Casimir bounds for Cu₄Ni₃ as a sawtooth chain of 3 triangles

Sites 1, 3, 5, 7 are Cu²⁺ (s = 1/2); sites 2, 4, 6 are Ni²⁺ (s = 1). H = Σ J Sᵢ·Sⱼ over 9 bonds (model values, cm⁻¹):
J = 60 on 1–2, 2–3, 3–4, 4–5, 5–6, 6–7
J = −10 on 1–3, 3–5, 5–7
Bound E₀, the lowest of its 432 energies, by splitting H into solvable pieces.

Bounds are rounded outwards (lower ones down, upper ones up). Gaps, the slack and its shares come from the printed numbers.

If H is a sum of pieces, E₀ is at least the sum of their lowest eigenvalues. S(A) sums the spins on the sites A, so S(A)² = Σ s(s+1) + 2Σ Sᵢ·Sⱼ. Two such spins of sizes a and b, coupled to c (written a ⊗ b → c), have S(A)·S(B) = [c(c+1) − a(a+1) − b(b+1)]/2. Images are under (1 7)(2 6)(3 5).

Minimizing each bond, E₀ ≥ −6×60×(1/2)×(1 + 1) − 3×10×(1/2)×(1/2) = −367.5. That would need S₃·S(2,4) = −2×1 = −2, below its minimum −1.5.

A star is a site with some of its neighbours. A linear program shares the couplings among stars:
  60 S₃·S(2,4) ≥ −60×(1/2)×(2 + 1) = −90; likewise S₅·S(4,6)
  60 S₁·S₂ ≥ −60×(1/2)×(1 + 1) = −60; likewise S₆·S₇
  −10 S₁·S₃ ≥ −10×(1/2)×(1/2) = −2.5; likewise S₅·S₇
  −10 S₃·S₅ ≥ −10×(1/2)×(1/2) = −2.5
So E₀ ≥ −2×90 − 2×60 − 2×2.5 − 2.5 = −307.5. Triangles such as S(1,2,3)² gain nothing.

Any state's mean energy bounds E₀ from above. A collinear state with 2, 4, 6 down satisfies every bond and gives −6×30 − 3×2.5 = −187.5. In a coupled state Sᵢ acts as gᵢS(A) (projection theorem), with g = 1 at first. Joining A to B adds the energy K times the product S(A)·S(B), where K = Σ J gᵢgⱼ over the bonds between them:
  S₆ with S₇, 1 ⊗ 1/2 → 1/2: product (0.75 − 2 − 0.75)/2 = −1, K = 60, energy −60; g scales by (2 − 1)/0.75 = 4/3 and −1/3.
  S₄ with S(6,7), 1 ⊗ 1/2 → 3/2: product (3.75 − 2 − 0.75)/2 = 0.5, K = 0, energy 0; g scales by (2 + 0.5)/3.75 = 2/3 and 1/3.
  S(4,6,7) with S₅, 3/2 ⊗ 1/2 → 1: product (2 − 3.75 − 0.75)/2 = −1.25, K = 60×(2/3) + 60×(4/9) − 10×(−1/9) = 610/9, energy −1525/18; g scales by (3.75 − 1.25)/2 = 5/4 and −1/4.
  S₁ with S₂, 1/2 ⊗ 1 → 1/2: product (0.75 − 0.75 − 2)/2 = −1, K = 60, energy −60; g scales by (0.75 − 1)/0.75 = −1/3 and 4/3.
  S(1,2) with S(4,5,6,7), 1/2 ⊗ 1 → 3/2: product (3.75 − 0.75 − 2)/2 = 0.5, K = 0, energy 0; g scales by (0.75 + 0.5)/3.75 = 1/3 and 2/3.
  S(1,2,4,5,6,7) with S₃, 3/2 ⊗ 1/2 → 1: product (2 − 3.75 − 0.75)/2 = −1.25, K = −10×(−1/9) + 60×(4/9) + 60×(5/9) − 10×(−1/6) = 565/9, energy −2825/36.
So E₀ ≤ −2×60 − 1525/18 − 2825/36 = −10195/36, with S = 1.

method | certified E₀ | relative gap to −295.07
9 bonds | ≥ −367.50 | 25%
+ 27 stars | ≥ −307.50 | 4.2%
+ 3 triangles | ≥ −307.50 | 4.2%
+ mixtures of S(A)², S(B)², S(A)·S(B) (<0.1 s) | ≥ −307.50 | 4.2%
SDP, ⟨O†O⟩ ≥ 0 for O linear in the spins (12 moments, <0.1 s) | ≥ −463.41 | 57%
SDP, O quadratic (95 moments, <0.1 s) | ≥ −295.89 | 0.28%
collinear | ≤ −187.50 | 36%
coupled | ≤ −283.19 | 4.0%
diagonalization (blocks ≤ 30, <0.1 s) | −295.08 to −295.07 | 0

Uncertified ⟨Sᵢ·Sⱼ⟩, averaged over images, in the ground state (coupled state in brackets): −0.980 (−1.000) on 1–2, 0.212 (0.139) on 1–3, −0.721 (−0.556) on 2–3, −0.709 (−0.764) on 3–4, 0.174 (0.208) on 3–5. The last split's slack, −295.07 + 307.5 = 12.43, divides among its pieces by how far their means in that state (from unrounded correlations) exceed their minima:
piece | mean | minimum | share with images
60 S₃·S(2,4) | −85.77 | −90 | 68%
60 S₁·S₂ | −58.77 | −60 | 20%
−10 S₁·S₃ | −2.12 | −2.5 | 6%
−10 S₃·S₅ | −1.74 | −2.5 | 6%

Diagonalization finds S = 1 for the ground state. It puts other total spins, led by 0, above −265.44, so at least 29.63 cm⁻¹ higher.